Classical spins with compass and single-ion terms on the bcc lattice, with J₁, K₂ and A

The infinite bcc lattice consists of the integer points (x, y, z) with all three coordinates even or all odd, with metric R² = x² + y² + z². Each site has a classical unit vector S in three dimensions, and each pair of class 1 has the energy J₁ S·S′ and each pair of class 2 has the energy K₂(n·S)(n·S′). For the separation (x, y, z) from S to S′, n is the shortest integer vector along it. Each site adds A S_z².

class | R² | example | pairs per site
1 | 3 | (0,0,0) to (1,1,1) | 4
2 | 4 | (0,0,0) to (2,0,0) | 3

Bound the ground-state energy per site, E₀, for (J₁, K₂, A) = (−1, 3, 1), (−1, 3, −2), (−3, 2, −1) and (3, 1, −1).

Decimal bounds are rounded outwards (lower ones down, upper ones up). Gaps come from the printed bounds.

The Luttinger–Tisza method relaxes |S| = 1 on every site to ⟨|S|²⟩ = 1 on average. The energy is then a quadratic form in Fourier modes, so E₀ ≥ min λ(k), where λ is the lowest eigenvalue of Λ = ½ Σ M e^(ik·r), summed over the separations r, with M the matrix of a bond S·MS′ (and twice the single-ion matrix at r = 0). Here k·r = ux + vy + wz. The nonzero upper entries are
Λ(x,x) = 4J₁ cos u cos v cos w + K₂ cos 2u
Λ(y,y) = 4J₁ cos u cos v cos w + K₂ cos 2v
Λ(z,z) = 4J₁ cos u cos v cos w + K₂ cos 2w + A

Symmetric points of the zone, with some exact eigenvalues, are:
k₁ = (0°, 0°, 0°): 4J₁ + K₂ (×2), 4J₁ + K₂ + A
k₂ = (180°, 0°, 0°): K₂ − 4J₁ (×2), K₂ + A − 4J₁
k₃ = (90°, 90°, 0°): −K₂ (×2), K₂ + A
k₄ = (90°, 0°, 90°): −K₂, A − K₂, K₂
k₅ = (90°, 90°, 90°): −K₂ (×2), A − K₂

For (−1, 3, 1), the largest singular value of M is 1 in class 1 and 3 in class 2, and the single-ion term is at least 0, so term by term E₀ ≥ −4·1 − 3·3 = −13.
In floating point, λ = −1, 7, −3, −3, −3 at the symmetric points. The least found is −11/3, at k = (70.5°, 0°, 0°). A grid of N steps along each reciprocal period misses at most B(2π/N)²/8, where B sums bounds on Λ's second derivatives in those phases. With B = 15, the grids N = 8, 64, 8192 (refined only where needed, in interval arithmetic) have the least λ = −3.5355, −3.6650, −11/3, and so prove E₀ ≥ −4.7, −3.684, −3.6667, in 0.6 s. The eigenvector there is linearly polarized.
Coplanar spins, optimized in the 7-site cell with periods (1,1,1), (3,1,−3), (1,−3,3) (directions not listed), have energies per site, coupling by coupling, of (−0.5555, −2.5181, 0) and E ≤ −3.0736. So −3.6667 ≤ E₀ ≤ −3.0736. Relative to the size of the upper bound, the gaps were 323% (terms) and 19% (Luttinger–Tisza).

For (−1, 3, −2), the largest singular value of M is 1 in class 1 and 3 in class 2, and the single-ion term is at least −2, so term by term E₀ ≥ −4·1 − 3·3 − 2 = −15.
Here λ = −3, 5, −3, −5, −5 at the symmetric points. The least found is −17/3, at k = (0°, 0°, 70.5°). With B = 15, the grids N = 8, 64, 8192 have the least λ = −5.5355, −5.6650, −17/3, and so prove E₀ ≥ −6.7, −5.684, −5.6667, in 0.3 s. The eigenvector there is linearly polarized.
Collinear spins with periods (1,1,1), (1,−1,1), (2,0,−2), pointing along [0,0,−1] at (0,0,0); [0,0,1] at (2,0,0), have energies (0, −3, −2) and E = −5. So −5.6667 ≤ E₀ ≤ −5. The gaps were 200% (terms) and 13% (Luttinger–Tisza).

For (−3, 2, −1), the largest singular value of M is 3 in class 1 and 2 in class 2, and the single-ion term is at least −1, so term by term E₀ ≥ −4·3 − 3·2 − 1 = −19.
Here λ = −11, 13, −2, −3, −3 at the symmetric points. The least found is −11, at k₁. With B = 24, the grids N = 8, 64, 8192 each have the least λ = −11, and so prove E₀ ≥ −12.9, −11.029, −11.0001, in 0.1 s.
Parallel spins along (0,0,1) have energies (−12, 2, −1) and E = −11. So −11.0001 ≤ E₀ ≤ −11. The gaps were 73% (terms) and 0.00091% (Luttinger–Tisza, all from the grid and rounding).

For (3, 1, −1), the largest singular value of M is 3 in class 1 and 1 in class 2, and the single-ion term is at least −1, so term by term E₀ ≥ −4·3 − 3·1 − 1 = −16.
Here λ = 12, −12, −1, −2, −2 at the symmetric points. The least found is −12, at k₂. With B = 21, the grids N = 8, 64, 8192 each have the least λ = −12, and so prove E₀ ≥ −13.7, −12.026, −12.0001.
Collinear spins with periods (2,0,0), (0,2,0), (0,0,2), pointing along [0,0,1] at (0,0,0); [0,0,−1] at (1,1,1), have energies (−12, 1, −1) and E = −12. So −12.0001 ≤ E₀ ≤ −12. The gaps were 33% (terms) and 0.00083% (Luttinger–Tisza, all from the grid and rounding).